# Aronszajn's intermediate Hamiltonians, which keep a few squares of a positive perturbation: one Si–C σ bond and one Si–H σ bond of silirane with its Si–H9 bond stretched to 2.45 Å

Silirane (C₂H₆Si, SMILES C1C[SiH2]1, with its heavy atoms numbered from the left), with its Si–H9 bond stretched from 1.45 to 2.45 Å. Bond lengths in Å: C1–Si 1.88. We keep 4 electrons in 4 localized RHF/cc-pVDZ orbitals, and freeze the other 28. Filled in the mean field: 1 = σ(C1–Si), 2 = σ(Si–H9). Empty: 3 = σ*(Si–H9), 4 = σ*(C1–Si). The exchange integrals (pq|pq) listed below are rounded up, to keep the repulsion positive.

H = Σ h_pq E_pq + ½ Σ (pq|rs) (E_pq E_rs − δ_qr E_ps), where E_pq = a†_p↑ a_q↑ + a†_p↓ a_q↓. It is defined by these rounded integrals, in millihartree, with h_pq = h_qp and (pq|rs) = (qp|rs) = (rs|pq). Any others are zero.
h11 = −1511, h22 = −1233, h33 = −1056, h44 = −918, h12 = −42, h13 = −17, h14 = 2, h23 = −54, h24 = 45, h34 = 65
(11|11) = 551, (11|22) = 216, (11|33) = 256, (11|44) = 455, (22|22) = 425, (22|33) = 396, (22|44) = 234, (33|33) = 402, (33|44) = 269, (44|44) = 423
(12|12) = 6, (13|13) = 13, (14|14) = 107, (23|23) = 127, (24|24) = 13, (34|34) = 19
(11|12) = 4, (11|13) = −19, (11|14) = 62, (11|23) = 58, (11|24) = −31, (11|34) = −26, (22|12) = 4, (22|13) = 24, (22|14) = −34, (22|23) = −57, (22|24) = 5, (22|34) = −4, (33|12) = 5, (33|13) = 19, (33|14) = −37, (33|23) = −35, (33|24) = 1, (33|34) = −3, (44|12) = 4, (44|13) = −12, (44|14) = 45, (44|23) = 62, (44|24) = −19, (44|34) = −14
(12|13) = 6, (12|14) = −13, (12|23) = 12, (12|24) = −5, (12|34) = −6, (13|14) = −17, (13|23) = −2, (13|24) = −4, (13|34) = −8, (14|23) = −14, (14|24) = −4, (14|34) = −8, (23|24) = −5, (24|34) = 13

Proved bounds are rounded outwards, and the gaps between them come from the printed numbers. Means, estimates and other approximate numbers below are rounded one at a time, so a list of them can miss its exact total in the last digit, and one that shows as zero may just be small.

Let E be the lowest energy of 4 electrons in a singlet. The plan is to write H = B + V, where B's spectrum is known and V is positive, and then to keep just enough of V. We use the whole space to decide what to keep. But the proof needs V's action on only a few states, so it also works when there are infinitely many, provided that B has only finitely many levels, and no continuum, below E. Write n1 = E_11, T12 = E_12 + E_21 and so on.

## A trial state

H is small enough to diagonalize numerically, so we use the ground state and its energy to choose a short trial state, allowing up to nine configurations and 30 determinants in all. For an upper bound, mix these configurations, where |02↑↓⟩ means a†_2↑ a†_2↓ a†_3↑ a†_4↓ acting on the vacuum, and so on:
φ1 = |2200⟩
φ2 = |2020⟩
φ3 = |0202⟩
φ4 = |0022⟩
φ5 = |02↑↓⟩ − |02↓↑⟩
φ6 = |↑↑↓↓⟩ − 2|↑↓↑↓⟩ + |↑↓↓↑⟩ + |↓↑↑↓⟩ − 2|↓↑↓↑⟩ + |↓↓↑↑⟩
φ7 = |20↑↓⟩ − |20↓↑⟩
φ8 = |2↑↓0⟩ − |2↓↑0⟩
φ9 = |↑↓20⟩ − |↓↑20⟩
The determinant |2200⟩ has the energy −2·1511 − 2·1233 + 551 + 425 + 4·216 − 2·6 = −3660. By the Slater–Condon rules, the lower triangle of ⟨φi|H + 3660|φj⟩ is
φ1: 0
φ2: 127, 477
φ3: 107, 0, 1116
φ4: 0, 107, 127, 1575
φ5: −34, 0, 96, 10, 2106
φ6: −84, −48, −48, −84, 162, 10458
φ7: −10, 54, 0, 34, 12, 150, 1610
φ8: −2, 42, 0, 0, 26, −12, −6, 696
φ9: 4, −52, 0, −8, 4, −222, −16, 34, 1184
Take ψ = 200 φ1 − 50 φ2 − 19 φ3 + 5 φ4 + 4 φ5 + φ6 + 3 φ7 + 3 φ8 − 3 φ9. Then ⟨ψ|H + 3660|ψ⟩ = −1875423 and ⟨ψ|ψ⟩ = 42984, so E ≤ −3660 − 1875423/42984 ≤ −3703.6.

## Choosing the solvable part

Taking V to be the whole repulsion would leave a lowest energy of about −5541, which is far too low. So put only the repulsion of the density's fluctuation into V. That is ½ Σ (pq|rs) δE_pq δE_rs, with each δE measured from its mean in φ1, and an exact Cholesky factorization shows that it is a sum of squares. What it leaves of H is
−2816 − 315.5 n1 − 236.5 n2 − 32.5 n3 + 179 n4 − 27 T12 − 9 T13 + 11 T14 − 15.5 T23 + 6.5 T24 + 24.5 T34
Squaring a_p ± a_q and its adjoint bounds each ±T_pq by n_p + n_q, by 4 − n_p − n_q, and so by 2. Use the first if φ1 has fewer than two electrons in p and q, the second if it has more, and otherwise 2. Putting those squares into V too leaves
B = −3008 − 288.5 n1 − 209.5 n2 − 57 n3 + 154.5 n4

From here on, measure energies from −3660, so that the upper bound from ψ is −43.6. With the occupations written in a row, the lowest of B's 20 singlet levels are
−344 for 2200, −191.5 for 2110, −112.5 for 1210, −39 for 2020, 20 for 2101, 40 for 1120
Each square that we keep will have rank one, so adding it to B can lift only one level past a given energy. So a tight bound needs a square for each level of B below E. If no level lies between E and the energy of ψ, that is three squares.

## Keeping one square

Since V = H − B is positive, the Cauchy–Schwarz inequality gives V ≥ V|ψ⟩⟨ψ|V/⟨ψ|V|ψ⟩. More generally, for several states u,
V ≥ Σ V|u_j⟩ (S⁻¹)_jk ⟨u_k|V, with S_jk = ⟨u_j|V|u_k⟩,
because the difference is (1 − R)† V (1 − R), for R = Σ |u_j⟩ (S⁻¹)_jk ⟨u_k|V. Call B plus the right-hand side H′. It acts on each u just as H does, so it is best to start with a good trial state.
For the normalized ψ, V has a mean of about 273, and Vψ has a length of about 297, with 95% of its weight on 2200 and 3.5% on 0202, leaving out any smaller parts.

The lowest levels of H′ are now about −191.5, −112.5 and −45.6. In its lowest state, the part of V that has been left out has a mean of about 539.5.

## The second square

Let w be the lowest state of H′, normalized, and V′ the part of V that is left out. Adding a state χ to the u raises the energy of w by ⟨χ|V′|w⟩²/⟨χ|V′|χ⟩, but the lowest level can't rise past the present second one. For each new square, we evaluate that formula for every configuration of up to six determinants that the u don't already span. The leading candidates are those in the top three, either by that formula or by their weight in w. Here are the leading candidates out of 20 configurations, with computed values.

|2200⟩: weight 0.000 in w, raises its energy by 0.6, new lowest level −191.4
|2↑↓0⟩ − |2↓↑0⟩: weight 1.000 in w, raises its energy by 539.5, new lowest level −112.7
|2020⟩: weight 0.000 in w, raises its energy by 1.5, new lowest level −191.2
|0202⟩: weight 0.000 in w, raises its energy by 0.0, new lowest level −191.5
|0↑↓2⟩ − |0↓↑2⟩: weight 0.000 in w, raises its energy by 15.1, new lowest level −183.5

Take χ1 = |2↑↓0⟩ − |2↓↑0⟩. For the normalized χ1, V has a mean of about 540, and Vχ1 has a length of about 554, with 95% of its weight on 2110 and 3.7% on 0112, leaving out any smaller parts.

The lowest levels of H′ are now about −112.7, −45.6 and −38.6. In its lowest state, the part of V that has been left out has a mean of about 521.7.

## The third square

|2200⟩: weight 0.000 in w, raises its energy by 0.0, new lowest level −112.7
|2020⟩: weight 0.000 in w, raises its energy by 0.7, new lowest level −112.6
|↑2↓0⟩ − |↓2↑0⟩: weight 0.997 in w, raises its energy by 521.7, new lowest level −45.6
|↑↓20⟩ − |↓↑20⟩: weight 0.000 in w, raises its energy by 17.9, new lowest level −109.0
|02↑↓⟩ − |02↓↑⟩: weight 0.000 in w, raises its energy by 15.6, new lowest level −107.0

Take χ2 = |↑2↓0⟩ − |↓2↑0⟩. For the normalized χ2, V has a mean of about 525, and Vχ2 has a length of about 550, with 91% of its weight on 1210, 3.7% on 0211 and 3.3% on 1120, leaving out any smaller parts.

The lowest levels of H′ are now about −45.6, −38.7 and 19.5. In its lowest state, the part of V that has been left out has a mean of about 23.0.
The lowest level is now within about 12% of the upper bound, which is our rule for stopping.

## Proving the bound

Completing squares in two different orders shows that the number of levels of H′ below L is the number of levels of B below L, less the number of negative eigenvalues of the Weinstein–Aronszajn matrix
W_jk = S_jk + ⟨u_j|V (B − L)⁻¹ V|u_k⟩.
Take L = −45.7, which has three levels of B below it. With the states as written, and not normalized, the lower triangle of W is about
ψ: −6998
χ1: 1817, −2604
χ2: −2838, −659, −6764
Gaussian elimination in exact arithmetic, on the unrounded matrix, gives pivots of about −6998, −2132 and −4699, of which three are negative. So H′ has no level below L, and E ≥ −3660 − 45.7 = −3705.7.

## Result

So −3705.7 ≤ E ≤ −3703.6 is proved for this Hamiltonian. The window is 2.1 millihartree wide, against the 43.6 by which the upper bound lies below the mean-field determinant. Diagonalizing in floating point gives E ≈ −3704.0, which isn't part of the proof.

# The same method for one Si–C σ bond and one Si–H σ bond of silirane with its Si–H9 bond stretched to 3.60 Å

Silirane (C₂H₆Si, SMILES C1C[SiH2]1, with its heavy atoms numbered from the left), with its Si–H9 bond stretched from 1.45 to 3.60 Å. Bond lengths in Å: C1–Si 1.88. We keep 4 electrons in 4 localized RHF/cc-pVDZ orbitals, and freeze the other 28. Filled in the mean field: 1 = σ(C1–Si), 2 = σ(Si–H9). Empty: 3 = σ*(Si–H9), 4 = σ*(C1–Si). The exchange integrals (pq|pq) listed below are rounded up, to keep the repulsion positive.

H = Σ h_pq E_pq + ½ Σ (pq|rs) (E_pq E_rs − δ_qr E_ps), where E_pq = a†_p↑ a_q↑ + a†_p↓ a_q↓. It is defined by these rounded integrals, in units of 5 millihartree, with h_pq = h_qp and (pq|rs) = (qp|rs) = (rs|pq). Any others are zero.
h11 = −293, h22 = −200, h33 = −186, h44 = −177, h12 = −5, h14 = −2, h23 = −13, h24 = 11, h34 = 14
(11|11) = 110, (11|22) = 37, (11|33) = 51, (11|44) = 91, (22|22) = 69, (22|33) = 62, (22|44) = 40, (33|33) = 66, (33|44) = 52, (44|44) = 85
(12|12) = 2, (13|13) = 3, (14|14) = 22, (23|23) = 25, (24|24) = 4, (34|34) = 4
(11|13) = −3, (11|14) = 12, (11|23) = 13, (11|24) = −9, (11|34) = 4, (22|12) = 1, (22|13) = 3, (22|14) = −6, (22|23) = −12, (22|24) = 3, (22|34) = −5, (33|12) = 1, (33|13) = 1, (33|14) = −7, (33|23) = −1, (33|24) = 1, (33|34) = −1, (44|12) = 1, (44|13) = −1, (44|14) = 10, (44|23) = 13, (44|24) = −7, (44|34) = 3
(12|13) = 1, (12|14) = −3, (12|23) = 2, (12|24) = −1, (12|34) = −1, (13|23) = −1, (13|24) = −1, (13|34) = −2, (14|23) = −3, (14|24) = −1, (14|34) = 1, (23|24) = −5, (23|34) = 3, (24|34) = 1

Let E be the lowest energy of 4 electrons in a singlet.

## A trial state

H is small enough to diagonalize numerically, so we use the ground state and its energy to choose a short trial state, allowing up to nine configurations and 30 determinants in all. For an upper bound, mix these configurations, where |20↑↓⟩ means a†_1↑ a†_1↓ a†_3↑ a†_4↓ acting on the vacuum, and so on:
φ1 = |2200⟩
φ2 = |2020⟩
φ3 = |0202⟩
φ4 = |20↑↓⟩ − |20↓↑⟩
φ5 = |2↑↓0⟩ − |2↓↑0⟩
φ6 = |0022⟩
φ7 = |2002⟩
φ8 = |↑↓↑↓⟩ − |↑↓↓↑⟩ − |↓↑↑↓⟩ + |↓↑↓↑⟩
φ9 = |↑2↓0⟩ − |↓2↑0⟩
The determinant |2200⟩ has the energy −2·293 − 2·200 + 110 + 69 + 4·37 − 2·2 = −663. By the Slater–Condon rules, the lower triangle of ⟨φi|H + 663|φj⟩ is
φ1: 0
φ2: 25, 79
φ3: 22, 0, 215
φ4: −10, 42, 0, 278
φ5: 0, 22, 0, 0, 118
φ6: 0, 22, 25, 0, 0, 288
φ7: 4, 4, 2, 50, 2, 3, 238
φ8: 8, 2, 2, −8, 6, 8, −2, 476
φ9: 2, −4, 2, 2, 2, 0, 0, −30, 156
Take ψ = 200 φ1 − 67 φ2 − 20 φ3 + 17 φ4 + 11 φ5 + 7 φ6 − 6 φ7 − 3 φ8 − 4 φ9. Then ⟨ψ|H + 663|ψ⟩ = −536385 and ⟨ψ|ψ⟩ = 45862, so E ≤ −663 − 536385/45862 ≤ −674.69.

## Choosing the solvable part

Taking V to be the whole repulsion would leave a lowest energy of about −1017, which is far too low. So put only the repulsion of the density's fluctuation into V. That is ½ Σ (pq|rs) δE_pq δE_rs, with each δE measured from its mean in φ1, and an exact Cholesky factorization shows that it is a sum of squares. What it leaves of H is
−506 − 67.5 n1 − 38 n2 − 9 n3 + 27.5 n4 − 2.5 T12 − 0.5 T13 + 0.5 T14 − 5.5 T23 + T24 + 13.5 T34
Squaring a_p ± a_q and its adjoint bounds each ±T_pq by n_p + n_q, by 4 − n_p − n_q, and so by 2. Use the first if φ1 has fewer than two electrons in p and q, the second if it has more, and otherwise 2. Putting those squares into V too leaves
B = −531 − 65 n1 − 35.5 n2 − 22.5 n3 + 14 n4

From here on, measure energies from −663, so that the upper bound from ψ is −11.69. With the occupations written in a row, the lowest of B's 20 singlet levels are
−69 for 2200, −56 for 2110, −43 for 2020, −26.5 for 1210, −19.5 for 2101, −13.5 for 1120, −6.5 for 2011, 10 for 1201, 16 for 0220
Each square that we keep will have rank one, so adding it to B can lift only one level past a given energy. So a tight bound needs a square for each level of B below E. If no level lies between E and the energy of ψ, that is six squares.

## Keeping one square

For the normalized ψ, V has a mean of about 52.1, and Vψ has a length of about 55.7, with 92% of its weight on 2200, 3.0% on 2020 and 2.9% on 0202, leaving out any smaller parts.

The lowest levels of H′ are now about −56.07, −44.46 and −26.50. In its lowest state, the part of V that has been left out has a mean of about 114.26.

## The second square

Here are the leading candidates out of 20 configurations, with computed values.

|2200⟩: weight 0.007 in w, raises its energy by 1.90, new lowest level −55.88
|2↑↓0⟩ − |2↓↑0⟩: weight 0.992 in w, raises its energy by 114.03, new lowest level −44.81
|2020⟩: weight 0.000 in w, raises its energy by 1.05, new lowest level −55.99
|0↑↓2⟩ − |0↓↑2⟩: weight 0.000 in w, raises its energy by 2.87, new lowest level −54.72

Take χ1 = |2↑↓0⟩ − |2↓↑0⟩. For the normalized χ1, V has a mean of about 115.0, and Vχ1 has a length of about 119.1, with 93% of its weight on 2110, 3.4% on 0112 and 1.7% on 2020, leaving out any smaller parts.

The lowest levels of H′ are now about −44.81, −26.51 and −20.20. In its lowest state, the part of V that has been left out has a mean of about 126.30.

## The third square

|2200⟩: weight 0.104 in w, raises its energy by 100.80, new lowest level −26.54
|2020⟩: weight 0.876 in w, raises its energy by 126.04, new lowest level −26.52
|20↑↓⟩ − |20↓↑⟩: weight 0.000 in w, raises its energy by 4.59, new lowest level −43.93
|0202⟩: weight 0.000 in w, raises its energy by 0.16, new lowest level −44.73

Take χ2 = |2020⟩. For the normalized χ2, V has a mean of about 122.0, and Vχ2 has a length of about 131.3, with 86% of its weight on 2020, 5.1% on 2011, 3.6% on 2200 and 2.8% on 0022, leaving out any smaller parts.

The lowest levels of H′ are now about −26.52, −20.20 and −14.22. In its lowest state, the part of V that has been left out has a mean of about 104.34.

## The fourth square

|2200⟩: weight 0.001 in w, raises its energy by 2.24, new lowest level −26.16
|20↑↓⟩ − |20↓↑⟩: weight 0.000 in w, raises its energy by 0.00, new lowest level −26.52
|↑2↓0⟩ − |↓2↑0⟩: weight 0.998 in w, raises its energy by 104.33, new lowest level −20.20
|02↑↓⟩ − |02↓↑⟩: weight 0.000 in w, raises its energy by 3.29, new lowest level −25.41

Take χ3 = |↑2↓0⟩ − |↓2↑0⟩. For the normalized χ3, V has a mean of about 104.5, and Vχ3 has a length of about 109.7, with 91% of its weight on 1210, 4.0% on 0211 and 1.9% on 1120, leaving out any smaller parts.

The lowest levels of H′ are now about −20.20, −14.41 and −11.40. In its lowest state, the part of V that has been left out has a mean of about 100.39.

## The fifth square

|2200⟩: weight 0.017 in w, raises its energy by 3.02, new lowest level −19.83
|2↑0↓⟩ − |2↓0↑⟩: weight 0.955 in w, raises its energy by 100.11, new lowest level −14.46
|20↑↓⟩ − |20↓↑⟩: weight 0.000 in w, raises its energy by 5.04, new lowest level −19.83
|↑↓20⟩ − |↓↑20⟩: weight 0.002 in w, raises its energy by 0.38, new lowest level −20.18

Take χ4 = |2↑0↓⟩ − |2↓0↑⟩. For the normalized χ4, V has a mean of about 105.5, and Vχ4 has a length of about 111.9, with 89% of its weight on 2101, 5.4% on 2011, 2.0% on 1102 and 1.9% on 2002, leaving out any smaller parts.

The lowest levels of H′ are now about −14.46, −11.53 and −10.03. In its lowest state, the part of V that has been left out has a mean of about 85.60.

## The sixth square

|2200⟩: weight 0.175 in w, raises its energy by 0.25, new lowest level −14.45
|20↑↓⟩ − |20↓↑⟩: weight 0.005 in w, raises its energy by 0.10, new lowest level −14.46
|↑↓20⟩ − |↓↑20⟩: weight 0.764 in w, raises its energy by 85.24, new lowest level −12.18
|↑↓↑↓⟩ − |↑↓↓↑⟩ − |↓↑↑↓⟩ + |↓↑↓↑⟩: weight 0.000 in w, raises its energy by 3.73, new lowest level −13.65
|0↑2↓⟩ − |0↓2↑⟩: weight 0.000 in w, raises its energy by 1.82, new lowest level −13.95

Take χ5 = |↑↓20⟩ − |↓↑20⟩. For the normalized χ5, V has a mean of about 114.5, and Vχ5 has a length of about 119.6, with 92% of its weight on 1120, 3.2% on 1111, 3.1% on 0121 and 1.6% on 1210, leaving out any smaller parts.

The lowest levels of H′ are now about −12.18, −10.03 and 8.54. In its lowest state, the part of V that has been left out has a mean of about 2.40.
The lowest level is now within about 12% of the upper bound, which is our rule for stopping.

## Proving the bound

Take L = −12.18, which has six levels of B below it. With the states as written, and not normalized, the lower triangle of W is about
ψ: −68853
χ1: −1393, −430
χ2: 627, −123, −226
χ3: −4942, −90.1, 93.8, −1615
χ4: −5346, −399, 85.8, 6.00, −2586
χ5: −34257, −532, 355, −2809, −410, −19629
Gaussian elimination in exact arithmetic, on the unrounded matrix, gives pivots of about −68853, −402, −174, −1248, −1715 and −72, of which six are negative. So H′ has no level below L, and E ≥ −663 − 12.18 = −675.18.

## Result

So −675.18 ≤ E ≤ −674.69 is proved for this Hamiltonian. The window is 0.49 wide (about 2.4 millihartree), against the 11.69 by which the upper bound lies below the mean-field determinant. Diagonalizing in floating point gives E ≈ −674.83, which isn't part of the proof.

# The same method for one C–C σ bond and one C–H σ bond of methyloxirane with its C1–C2 bond stretched to 2.60 Å

Methyloxirane (C₃H₆O, SMILES CC1CO1, with its heavy atoms numbered from the left), with its C1–C2 bond stretched from 1.51 to 2.60 Å. Bond lengths in Å: C1–H6 1.09. We keep 4 electrons in 4 localized RHF/6-31G* orbitals, and freeze the other 28. Filled in the mean field: 1 = σ(C1–H6), 2 = σ(C1–C2). Empty: 3 = σ*(C1–C2), 4 = σ*(C1–H6). The exchange integrals (pq|pq) listed below are rounded up, to keep the repulsion positive.

H = Σ h_pq E_pq + ½ Σ (pq|rs) (E_pq E_rs − δ_qr E_ps), where E_pq = a†_p↑ a_q↑ + a†_p↓ a_q↓. It is defined by these rounded integrals, in units of 5 millihartree, with h_pq = h_qp and (pq|rs) = (qp|rs) = (rs|pq). Any others are zero.
h11 = −401, h22 = −289, h33 = −257, h44 = −221, h12 = −9, h13 = −6, h14 = −21, h23 = −41, h24 = −7, h34 = −9
(11|11) = 140, (11|22) = 64, (11|33) = 71, (11|44) = 128, (22|22) = 90, (22|33) = 88, (22|44) = 63, (33|33) = 94, (33|44) = 70, (44|44) = 127
(12|12) = 4, (13|13) = 5, (14|14) = 31, (23|23) = 33, (24|24) = 3, (34|34) = 4
(11|12) = −1, (11|13) = −1, (11|14) = 1, (11|23) = 24, (11|24) = 5, (11|34) = 1, (22|12) = 4, (22|13) = 4, (22|14) = 11, (22|23) = −5, (22|34) = 1, (33|12) = 3, (33|13) = 3, (33|14) = 15, (33|23) = −1, (44|12) = −2, (44|13) = −1, (44|14) = −3, (44|23) = 24, (44|24) = 4
(12|13) = 3, (12|14) = 3, (12|23) = 1, (12|24) = 2, (12|34) = 2, (13|14) = 2, (13|24) = 2, (13|34) = 3, (14|23) = 8, (14|24) = −2, (14|34) = −1, (23|24) = 1, (23|34) = −1, (24|34) = 3

Let E be the lowest energy of 4 electrons in a singlet.

## A trial state

H is small enough to diagonalize numerically, so we use the ground state and its energy to choose a short trial state, allowing up to nine configurations and 30 determinants in all. For an upper bound, mix these configurations, where |20↑↓⟩ means a†_1↑ a†_1↓ a†_3↑ a†_4↓ acting on the vacuum, and so on:
φ1 = |2200⟩
φ2 = |2020⟩
φ3 = |0202⟩
φ4 = |↑↑↓↓⟩ − 2|↑↓↑↓⟩ + |↑↓↓↑⟩ + |↓↑↑↓⟩ − 2|↓↑↓↑⟩ + |↓↓↑↑⟩
φ5 = |0022⟩
φ6 = |20↑↓⟩ − |20↓↑⟩
φ7 = |2↑↓0⟩ − |2↓↑0⟩
φ8 = |0220⟩
φ9 = |02↑↓⟩ − |02↓↑⟩
The determinant |2200⟩ has the energy −2·401 − 2·289 + 140 + 90 + 4·64 − 2·4 = −902. By the Slater–Condon rules, the lower triangle of ⟨φi|H + 902|φj⟩ is
φ1: 0
φ2: 33, 94
φ3: 31, 0, 345
φ4: 48, 36, 36, 2952
φ5: 0, 31, 33, 48, 439
φ6: 2, −18, 0, 42, −4, 396
φ7: −2, 6, 0, 24, 0, −2, 152
φ8: 5, 4, 4, −12, 3, 0, −6, 280
φ9: 4, 0, −16, 24, −2, 8, −6, −16, 552
Take ψ = 200 φ1 − 63 φ2 − 18 φ3 − 2 φ4 + 6 φ5 − 3 φ6 + 4 φ7 − 2 φ8 − 2 φ9. Then ⟨ψ|H + 902|ψ⟩ = −613390 and ⟨ψ|ψ⟩ = 44439, so E ≤ −902 − 613390/44439 ≤ −915.80.

## Choosing the solvable part

Taking V to be the whole repulsion would leave a lowest energy of about −1443, which is far too low. So put only the repulsion of the density's fluctuation into V. That is ½ Σ (pq|rs) δE_pq δE_rs, with each δE measured from its mean in φ1, and an exact Cholesky factorization shows that it is a sum of squares. What it leaves of H is
−716 − 83 n1 − 46 n2 − 7 n3 + 78.5 n4 − 3.5 T12 − T13 + 1.5 T14 − 3 T23 − 6.5 T34
Squaring a_p ± a_q and its adjoint bounds each ±T_pq by n_p + n_q, by 4 − n_p − n_q, and so by 2. Use the first if φ1 has fewer than two electrons in p and q, the second if it has more, and otherwise 2. Putting those squares into V too leaves
B = −741 − 79.5 n1 − 42.5 n2 − 13.5 n3 + 72 n4

From here on, measure energies from −902, so that the upper bound from ψ is −13.80. With the occupations written in a row, the lowest of B's 20 singlet levels are
−83 for 2200, −54 for 2110, −25 for 2020, −17 for 1210, 12 for 1120, 31.5 for 2101, 49 for 0220
Each square that we keep will have rank one, so adding it to B can lift only one level past a given energy. So a tight bound needs a square for each level of B below E. If no level lies between E and the energy of ψ, that is four squares.

## Keeping one square

For the normalized ψ, V has a mean of about 61.2, and Vψ has a length of about 69.4, with 89% of its weight on 2200 and 7.8% on 0202, leaving out any smaller parts.

The lowest levels of H′ are now about −54.01, −25.95 and −17.09. In its lowest state, the part of V that has been left out has a mean of about 130.03.

## The second square

Here are the leading candidates out of 20 configurations, with computed values.

|2200⟩: weight 0.000 in w, raises its energy by 0.54, new lowest level −53.91
|2↑↓0⟩ − |2↓↑0⟩: weight 1.000 in w, raises its energy by 130.02, new lowest level −25.99
|2020⟩: weight 0.000 in w, raises its energy by 0.09, new lowest level −53.99
|↑20↓⟩ − |↓20↑⟩: weight 0.000 in w, raises its energy by 1.51, new lowest level −53.30
|0↑↓2⟩ − |0↓↑2⟩: weight 0.000 in w, raises its energy by 5.59, new lowest level −50.51

Take χ1 = |2↑↓0⟩ − |2↓↑0⟩. For the normalized χ1, V has a mean of about 130.0, and Vχ1 has a length of about 135.7, with 92% of its weight on 2110 and 5.2% on 0112, leaving out any smaller parts.

The lowest levels of H′ are now about −25.99, −17.12 and −13.98. In its lowest state, the part of V that has been left out has a mean of about 130.39.

## The third square

|2200⟩: weight 0.094 in w, raises its energy by 118.23, new lowest level −17.12
|2020⟩: weight 0.904 in w, raises its energy by 130.34, new lowest level −17.12
|0202⟩: weight 0.000 in w, raises its energy by 0.03, new lowest level −25.97
|0022⟩: weight 0.000 in w, raises its energy by 6.36, new lowest level −21.97

Take χ2 = |2020⟩. For the normalized χ2, V has a mean of about 119.0, and Vχ2 has a length of about 129.6, with 84% of its weight on 2020, 6.5% on 2200 and 5.7% on 0022, leaving out any smaller parts.

The lowest levels of H′ are now about −17.12, −13.98 and 11.99. In its lowest state, the part of V that has been left out has a mean of about 112.51.

## The fourth square

|2200⟩: weight 0.027 in w, raises its energy by 0.01, new lowest level −17.12
|↑2↓0⟩ − |↓2↑0⟩: weight 0.967 in w, raises its energy by 112.50, new lowest level −14.07
|↑↓20⟩ − |↓↑20⟩: weight 0.000 in w, raises its energy by 6.80, new lowest level −15.90
|02↑↓⟩ − |02↓↑⟩: weight 0.000 in w, raises its energy by 1.95, new lowest level −16.17
|0202⟩: weight 0.000 in w, raises its energy by 0.02, new lowest level −17.10

Take χ3 = |↑2↓0⟩ − |↓2↑0⟩. For the normalized χ3, V has a mean of about 116.0, and Vχ3 has a length of about 121.4, with 91% of its weight on 1210, 5.7% on 1120 and 2.0% on 0211, leaving out any smaller parts.

The lowest levels of H′ are now about −14.07, 9.82 and 30.57. In its lowest state, the part of V that has been left out has a mean of about 0.46.
The lowest level is now within about 12% of the upper bound, which is our rule for stopping.

## Proving the bound

Take L = −14.07, which has four levels of B below it. With the states as written, and not normalized, the lower triangle of W is about
ψ: −4429
χ1: 148, −577
χ2: 197, −74.0, −1184
χ3: −6010, −249, 90.2, −8882
Gaussian elimination in exact arithmetic, on the unrounded matrix, gives pivots of about −4429, −572, −1167 and −361, of which four are negative. So H′ has no level below L, and E ≥ −902 − 14.07 = −916.07.

## Result

So −916.07 ≤ E ≤ −915.80 is proved for this Hamiltonian. The window is 0.27 wide (about 1.4 millihartree), against the 13.8 by which the upper bound lies below the mean-field determinant. Diagonalizing in floating point gives E ≈ −915.93, which isn't part of the proof.